Does a stack of six dielectric layers reflect at every angle up to 90°?

An infinite stack of period 1 has thicknesses d = 0.05, 0.2, 0.05, 0.15, 0.1 and 0.45 and permittivities ε = 4, 8, 5, 16, 4 and 2.5. Let ν be the period over the vacuum wavelength, and λ = (2πν)². Light that has angle θ in vacuum obeys −(p u′)′ = λ w u, with p = 1 and w = ε − sin²θ for TE waves, or p = 1/ε and w = 1 − sin²θ/ε for TM waves. The first gap runs from ν₁ to ν₂. Is any frequency in it for both polarizations and all θ ≤ 90°?

Bounds are rounded outwards (lower ones down, upper ones up). Percentages come from the printed numbers.

As θ grows w falls, so by min–max every edge rises, and only ν₂ at 0° and ν₁ at 90° matter. At 0° the two polarizations have the same bands, so start there with TE. The edges are the two lowest antiperiodic eigenvalues λⱼ = 1/xⱼ, and by Hadamard's theorem the period's transfer matrix has (2 + tr T)/4 = Π(1 − λxⱼ). A layer with r = d/p, m = wd and φ² = λrm multiplies (u, pu′) by [[cos φ, r sin φ/φ], [−λm sin φ/φ, cos φ]]. The running product T is a power series with exact rational coefficients, shown here cut short and rounded:

through layer | r | m | T₁₁ | T₁₂ | T₂₁ | T₂₂
1 | 0.05 | 0.2 | 1 − 0.005λ + 4.1667×10⁻⁶λ² | 0.05 − 8.3333×10⁻⁵λ | −0.2λ + 0.00033333λ² | 1 − 0.005λ + 4.1667×10⁻⁶λ²
2 | 0.2 | 1.6 | 1 − 0.205λ + 0.0072708λ² | 0.25 − 0.01975λ | −1.8λ + 0.12567λ² | 1 − 0.245λ + 0.0094708λ²
3 | 0.05 | 0.25 | 1 − 0.30125λ + 0.015029λ² | 0.3 − 0.033667λ | −2.05λ + 0.18869λ² | 1 − 0.31375λ + 0.016076λ²
4 | 0.15 | 2.4 | 1 − 0.78875λ + 0.12141λ² | 0.45 − 0.14373λ | −4.45λ + 1.4247λ² | 1 − 1.2138λ + 0.20195λ²
5 | 0.1 | 0.4 | 1 − 1.2538λ + 0.28268λ² | 0.55 − 0.27477λ | −4.85λ + 1.8319λ² | 1 − 1.4138λ + 0.28498λ²
6 | 0.45 | 1.125 | 1 − 3.6894λ + 1.6192λ² | 1 − 1.0881λ | −5.975λ + 4.5649λ² | 1 − 2.2856λ + 1.0148λ²

The full, unrounded product has
(2 + tr T)/4 ≈ 1 − 1.49375 λ + 0.6585112 λ² − 0.1149858 λ³ + 0.01074199 λ⁴ − 0.0006245550 λ⁵ + …

The xⱼ are the Green's operator's eigenvalues, all positive, and Newton's identities give its traces sₙ = Σ xⱼⁿ:
s₁ = Σr Σm/4 = 1×5.975/4 = 1.49375
s₂ ≈ 1.49375 s₁ − 0.6585112 × 2 ≈ 0.9142667
s₃ ≈ 1.49375 s₂ − 0.6585112 s₁ + 0.1149858 × 3 ≈ 0.7269922
s₄ ≈ 1.49375 s₃ − 0.6585112 s₂ + 0.1149858 s₁ − 0.01074199 × 4 ≈ 0.6126818
s₅ ≈ 1.49375 s₄ − 0.6585112 s₃ + 0.1149858 s₂ − 0.01074199 s₁ + 0.0006245550 × 5 ≈ 0.5286655

Since x₁ ≤ s₁, ν₁ ≥ 0.130 (Lyapunov, Krein). The ratio sₙ/sₙ₋₁ bounds x₁ from below, being a weighted mean of the xⱼ. Likewise the roots of (s₃ − xs₂)(s₅ − xs₄) = (s₄ − xs₃)² are Ritz values, and bound x₁ and x₂ from below. From these s₂ to s₅, x² − 1.19880x + 0.283109 ≈ 0, so x₁ ≥ 0.87539 and x₂ ≥ 0.323. Each leaves less of s₅ for the other: x₁⁵ + x₂⁵ ≤ s₅, with x₂ ≤ x₁, gives x₁ ≤ 0.87914 and x₂ ≤ 0.430. The exact traces confirm all four. Without rounding, in terms of ν = 1/(2π√x), and ending at other traces, against a true gap of about 0.09278 (uncertified, from the roots of 2 + tr T):

last trace | ν₁ | ν₂ | share of the gap proved
1 | ≥ 0.130 | ≥ 0.184 | none
2 | [0.162, 0.204] | ≥ 0.193 | none
3 | [0.167, 0.179] | ≥ 0.204 | 26.9%
4 | [0.1692, 0.1723] | [0.217, 0.414] | 48.2%
5 | [0.16974, 0.17011] | [0.242, 0.280] | 77.5%
6 | [0.169837, 0.169865] | [0.2578, 0.2652] | 94.8%
7 | [0.1698450, 0.1698470] | [0.2617, 0.2631] | 99.0%
8 | [0.1698456, 0.1698458] | [0.26248, 0.26270] | 99.8%
9 | [0.1698456, 0.1698457] | [0.262599, 0.262636] | 99.97%

For TM at 90°:

through layer | r | m | T₁₁ | T₁₂ | T₂₁ | T₂₂
1 | 0.2 | 0.0375 | 1 − 0.00375λ + 2.3438×10⁻⁶λ² | 0.2 − 0.00025λ | −0.0375λ + 4.6875×10⁻⁵λ² | 1 − 0.00375λ + 2.3438×10⁻⁶λ²
2 | 1.6 | 0.175 | 1 − 0.20375λ + 0.0066690λ² | 1.8 − 0.10892λ | −0.2125λ + 0.014120λ² | 1 − 0.17875λ + 0.0054711λ²
3 | 0.25 | 0.04 | 1 − 0.261875λ + 0.011310λ² | 2.05 − 0.16302λ | −0.2525λ + 0.023399λ² | 1 − 0.25575λ + 0.010846λ²
4 | 2.4 | 0.140625 | 1 − 1.0366λ + 0.15049λ² | 4.45 − 1.2578λ | −0.393125λ + 0.11074λ² | 1 − 0.71278λ + 0.097890λ²
5 | 0.4 | 0.075 | 1 − 1.2089λ + 0.21116λ² | 4.85 − 1.6116λ | −0.468125λ + 0.19476λ² | 1 − 1.0615λ + 0.20462λ²
6 | 1.125 | 0.27 | 1 − 1.8874λ + 0.64438λ² | 5.975 − 3.5994λ | −0.738125λ + 0.60592λ² | 1 − 2.5229λ + 0.87112λ²

The full, unrounded product has
(2 + tr T)/4 ≈ 1 − 1.102574 λ + 0.3788729 λ² − 0.05165996 λ³ + 0.003768930 λ⁴ − 0.0001710743 λ⁵ + …

s₁ = Σr Σm/4 = 5.975×0.738125/4 = 1.10257421875
s₂ ≈ 1.102574 s₁ − 0.3788729 × 2 ≈ 0.4579239
s₃ ≈ 1.102574 s₂ − 0.3788729 s₁ + 0.05165996 × 3 ≈ 0.2421394
s₄ ≈ 1.102574 s₃ − 0.3788729 s₂ + 0.05165996 s₁ − 0.003768930 × 4 ≈ 0.1353649
s₅ ≈ 1.102574 s₄ − 0.3788729 s₃ + 0.05165996 s₂ − 0.003768930 s₁ + 0.0001710743 × 5 ≈ 0.07786594

From these s₂ to s₅, x² − 0.858186x + 0.158183 ≈ 0, so x₁ ≥ 0.59014 and x₂ ≥ 0.268. Then x₁ ≤ 0.59802 and x₂ ≤ 0.363. The exact traces confirm all four. Without rounding, in terms of ν = 1/(2π√x), and ending at other traces, against a true gap of about 0.07793:

last trace | ν₁ | ν₂ | share of the gap proved
1 | ≥ 0.151 | ≥ 0.214 | none
2 | [0.193, 0.247] | ≥ 0.230 | none
3 | [0.201, 0.219] | ≥ 0.235 | 20.5%
4 | [0.2043, 0.2115] | [0.244, 0.495] | 41.7%
5 | [0.2058, 0.2072] | [0.264, 0.308] | 72.9%
6 | [0.20621, 0.20634] | [0.2795, 0.2873] | 93.9%
7 | [0.2062550, 0.2062649] | [0.2834, 0.2847] | 99.0%
8 | [0.2062583, 0.2062591] | [0.28407, 0.28426] | 99.8%
9 | [0.2062585, 0.2062587] | [0.284171, 0.284199] | 99.98%

So ν₁ at 90° lies in [0.2062585, 0.2062587] for TM, and nine traces likewise put it in [0.18030, 0.18031] for TE, against [0.262599, 0.262636] for ν₂ at 0°. Hence 0.2062587 < ν < 0.262599 is in the gap throughout, which is 61% of the gap proved at 0°.